Bounds from concavity in the infinite-U Hubbard model on the tetramerized chain at n = 1/4

Spin-½ electrons move on an infinite one-dimensional lattice with sites A, B, C and D in each cell, and the operators c are projected so that no site is doubly occupied. Each cell's bonds, with the far end's cell offset in brackets, are of three types:
  α (in tetramers): A–B, C–D, with t = 1
  β (in tetramers): B–C, with t = 1
  γ (between tetramers): D–A(1), with t = 0.3
Each site has two bonds.

  H = −Σ_bonds t T_ij,

with T_ij = Σ_σ (c†_iσ c_jσ + h.c.) and n_i = n_i↑ + n_i↓. There are n = 1/4 electrons per site, or 1 per cell, and e is the ground-state energy per site. Let x = 0.3 be the hopping on the γ bonds. What do energy bounds at other values of x prove about w = ⟨∂H/∂x⟩ per site, in any ground state at x = 0.3?

Bounds on e and w are rounded outwards (lower ones down, upper ones up). Gaps come from the printed numbers.

Here w = −0.25⟨T_ij on γ bonds⟩, averaged over equivalent terms. The ground state at x = 0.3 is a trial state at any other x, so e(x) ≤ e(0.3) + (x − 0.3)w. A lower bound at a larger x therefore limits w from below, and one at a smaller x from above.

Lower bounds come from Anderson's argument. In a symmetry-averaged state equivalent terms have equal means, so one cell of H − μ Σ n_i has the same mean as any cluster operator h with the same total coefficient for each type of term. That mean is at least the lowest level of h over all particle numbers. The equivalent sites are A ~ D and B ~ C. The coefficients are optimized on the sites A0 B0 C0 D0 A1, and then on B0 C0 D0 A1 B1 C1 D1 A2 B2 C2, there with T_ij and S_i·S_j allowed on further pairs (S_i the spin at i), in 4 s a point. Sites are named by position, so B1 is site B of cell 1. Upper bounds are from matrix-product states of bond dimension up to 42. The gap between the two is given relative to the energy that the upper bound gains over uncorrelated sites, filled at random. These have energy 0.

At x = 0.3, with sites numbered from 1 as listed, the coefficients on five sites, at μ = −1.05, round to
  h = −0.68 T_12 − 1.32 T_34 − T_23 − 0.3 T_45 + 0.47 n_1 + 1.56 n_4 + 0.07 n_5 + 0.85 n_2 + 1.25 n_3.
With 0, 1, 2, … electrons the lowest levels are about 0.00, −0.597, −0.594, −0.23, 1.20, 4.20. The proved minimum gives e ≥ [−0.5975 − 1.05]/4 ≥ −0.4119. A separate certificate, not shown, has less rounded coefficients, and its own minimum over all particle numbers gives −0.4118.

At x = 0.6, the coefficients on five sites, at μ = −1.16, round to
  h = −0.72 T_12 − 1.28 T_34 − T_23 − 0.6 T_45 + 0.46 n_1 + 1.6 n_4 + 0.26 n_5 + 0.97 n_2 + 1.35 n_3.
The levels are about 0.00, −0.566, −0.566, −0.03, 1.56, 4.64. The proved minimum gives e ≥ [−0.5664 − 1.16]/4 = −0.4316.

The table's other lower bounds, including all those on 10 sites, come from separate certificates that are not shown. Unless stated otherwise, what follows uses the better lower bound in each row.
x | lower bound, 5 sites | lower bound, 10 sites | upper bound | gap
0 | −0.4046 | −0.4046 | – | –
0.075 | −0.4051 | −0.4048 | – | –
0.15 | −0.4064 | −0.4055 | −0.4053 | 0.049%
0.225 | −0.4087 | −0.4068 | – | –
0.3 | −0.4118 | −0.4085 | −0.4080 | 0.12%
0.45 | −0.4203 | −0.4137 | – | –
0.6 | −0.4316 | −0.4214 | −0.4192 | 0.52%
0.9 | −0.4612 | −0.4453 | – | –
1.2 | −0.4987 | −0.4812 | – | –

The chords from x = 0.3 are:
  to 0: w ≤ (−0.4080 + 0.4046)/0.3 ≤ −0.011
  to 0.075: w ≤ (−0.4080 + 0.4048)/0.225 ≤ −0.014
  to 0.15: w ≤ (−0.4080 + 0.4055)/0.15 ≤ −0.016
  to 0.225: w ≤ (−0.4080 + 0.4068)/0.075 ≤ −0.016
  to 0.45: w ≥ (−0.4137 + 0.4080)/0.15 ≥ −0.038
  to 0.6: w ≥ (−0.4214 + 0.4080)/0.3 ≥ −0.045
  to 0.9: w ≥ (−0.4453 + 0.4080)/0.6 ≥ −0.063
  to 1.2: w ≥ (−0.4812 + 0.4080)/0.9 ≥ −0.082
So −0.038 ≤ w ≤ −0.016, from x = 0.45 and 0.15. The trial state has −0.024 (uncertified). With five sites the range is −0.079 to −0.012.

At x = 0.15 the best chords go to 0.225 and 0.075: w ≥ (−0.4068 + 0.4053)/0.075 ≥ −0.020 and w ≤ (−0.4053 + 0.4048)/0.075 ≤ −0.006, against −0.012 in the trial state.
At x = 0.6 the best chords go to 0.9 and 0.45: w ≥ (−0.4453 + 0.4192)/0.3 ≥ −0.087 and w ≤ (−0.4192 + 0.4137)/0.15 ≤ −0.036, against −0.052 in the trial state.
Thus w falls by at least 0.016 from x = 0.15 to 0.6. Concavity also fills in the table: e(0.375) is at least the average of −0.4085 and −0.4137, so at least −0.4111, and at most −0.4080 + 0.075 × (−0.016) ≤ −0.4092.